The one-dimensional exponential model of [Li–H–H–H]²⁺

Four electrons on a continuous line repel by w(r) = exp(−r/2), in atomic units. Fixed nuclei of charges 3, 1, 1 and 1 at x = −3, −1, 1.5 and 3 attract each with v(x) = −3 exp(−|x + 3|/2) − exp(−|x + 1|/2) − exp(−|x − 1.5|/2) − exp(−|x − 3|/2). E is the lowest singlet, and E′ the lowest triplet. Nuclear repulsion is not included.

Bounds, including those on v and orbital energies, are rounded outwards (lower ones down, upper ones up). Gaps come from the printed numbers.

Cutting the line at ±11 with Neumann conditions can only lower E, and v ≥ −0.065 outside. With one, two, three or four electrons out there, their repulsion dropped and the rest bounded as below, the energy is at least −6.154 − 0.065 = −6.219, −4.706 − 2 × 0.065 = −4.836, −2.676 − 3 × 0.065 = −2.871 or −4 × 0.065 = −0.260. So a lower bound for |x| < 11 holds on the whole line, up to −6.219.

At the nuclei, v(−3) = −3 − exp(−1) − exp(−2.25) − exp(−3) = −3.523, v(−1) = −3 exp(−1) − 1 − exp(−1.25) − exp(−2) = −2.525, v(1.5) = −3 exp(−2.25) − exp(−1.25) − 1 − exp(−0.75) = −2.075 and v(3) = −3 exp(−3) − exp(−2) − exp(−0.75) − 1 = −1.757. Inside the cuts, orbitals 1 to 5 have energies of at least −2.676, −1.985, −1.649, −1.274, −0.947. Dropping w gives E ≥ −2 × 2.676 − 2 × 1.985 = −9.322.

A preliminary trial state gives E ≤ −7.13. Bazley's inequality w ≥ P[P(w + c)⁻¹P]⁻¹P − c holds for any projection P and shift c > 0. If P keeps the orbital products with energy under the cutoff −7.13 + 6c, all others stay at or above −7.13, and a finite matrix gives the bound. Projected singly, the pairs in the orbitals (1,1,2,2), even or odd under exchange, would trade means for harmonic means:
pair | number | ⟨w⟩ | 1/⟨1/(w + 0.02)⟩ − 0.02
(1,1) even | 1 | 0.677 | 0.602
(1,2) odd | 3 | 0.433 − 0.079 ≈ 0.354 | 0.272
(1,2) even | 1 | 0.433 + 0.079 ≈ 0.512 | 0.349
(2,2) even | 1 | 0.496 | 0.318
First order is about −9.322 + 0.677 + 3 × 0.354 + 0.512 + 0.496 ≈ −6.575. The cutoff −7.01 keeps 34 singlets and gives −7.181. The best trial state's main configurations in the first eight orbitals have these uncertified weights.
orbitals | energy | in that matrix's lowest state | in the best trial state
(1,1,2,3) | −2 × 2.676 − 1.985 − 1.649 = −8.986 | 0.5235 | 0.5224
(1,1,2,2) | −2 × 2.676 − 2 × 1.985 = −9.322 | 0.2642 | 0.2659
(1,1,2,4) | −2 × 2.676 − 1.985 − 1.274 = −8.611 | 0.1092 | 0.1063
(1,1,3,3) | −2 × 2.676 − 2 × 1.649 = −8.650 | 0.0346 | 0.0339
(1,1,2,5) | −2 × 2.676 − 1.985 − 0.947 = −8.284 | 0.0170 | 0.0152
(1,2,2,3) | −2.676 − 2 × 1.985 − 1.649 = −8.295 | 0.0175 | 0.0141
(1,2,3,4) | −2.676 − 1.985 − 1.649 − 1.274 = −7.584 | 0.0053 | 0.0062
all others | – | 0.0287 | 0.0360

Rayleigh–Ritz with walls at ±11 gives upper bounds, and gaps are relative to w's effect, 2.18.
c | cutoff | Neumann states | lower | upper | gap | time
0.02 | −7.01 | 34 | −7.181 | −7.135 | 2.1% | 60 ms
0.15 | −6.23 | 88 | −7.159 | −7.139 | 0.92% | 0.10 s
0.3 | −5.33 | 224 | −7.1498 | −7.1411 | 0.40% | 0.15 s
0.7 | −2.93 | 1451 | −7.1447 | −7.1422 | 0.11% | 1.7 s
So −7.1447 ≤ E ≤ −7.1422. Removing electrons in turn (the least spin is lowest, by Lieb–Mattis) leaves [Li–H–H–H]³⁺ in [−6.1524, −6.1511], costing 0.9898 to 0.9936, then [Li–H–H–H]⁴⁺ in [−4.70524, −4.70520], costing 1.44586 to 1.44720, then [Li–H–H–H]⁵⁺ in [−2.67529, −2.67528], costing 2.02991 to 2.02996.

The same method encloses the other state.
state | bound without w (inside the cuts) | main orbitals and weight | lower | upper | minus E
lowest triplet | −8.986 | (1,1,2,3), 70% | −7.0298 | −7.0256 | [0.1124, 0.1191]

Moving the four nuclei gives:
spacings | nuclear repulsion | that plus E | E′ − E (≥ 0 by Lieb–Mattis)
1, 1.5, 0.5 | 4.9675 | [−4.1256, −4.1221] | [0.4516, 0.4604]
1.5, 2, 1 | 3.4522 | [−4.5384, −4.5337] | [0.2518, 0.2610]
2, 2.5, 1.5 | 2.463404 | [−4.6813, −4.6787] | [0.1124, 0.1191]
2.5, 3, 2 | 1.7949 | [−4.7427, −4.7341] | [0.0363, 0.0538]
3.5, 4, 3 | 0.9963 | [−4.7655, −4.7561] | [0, 0.0151]
The total falls at each step outwards.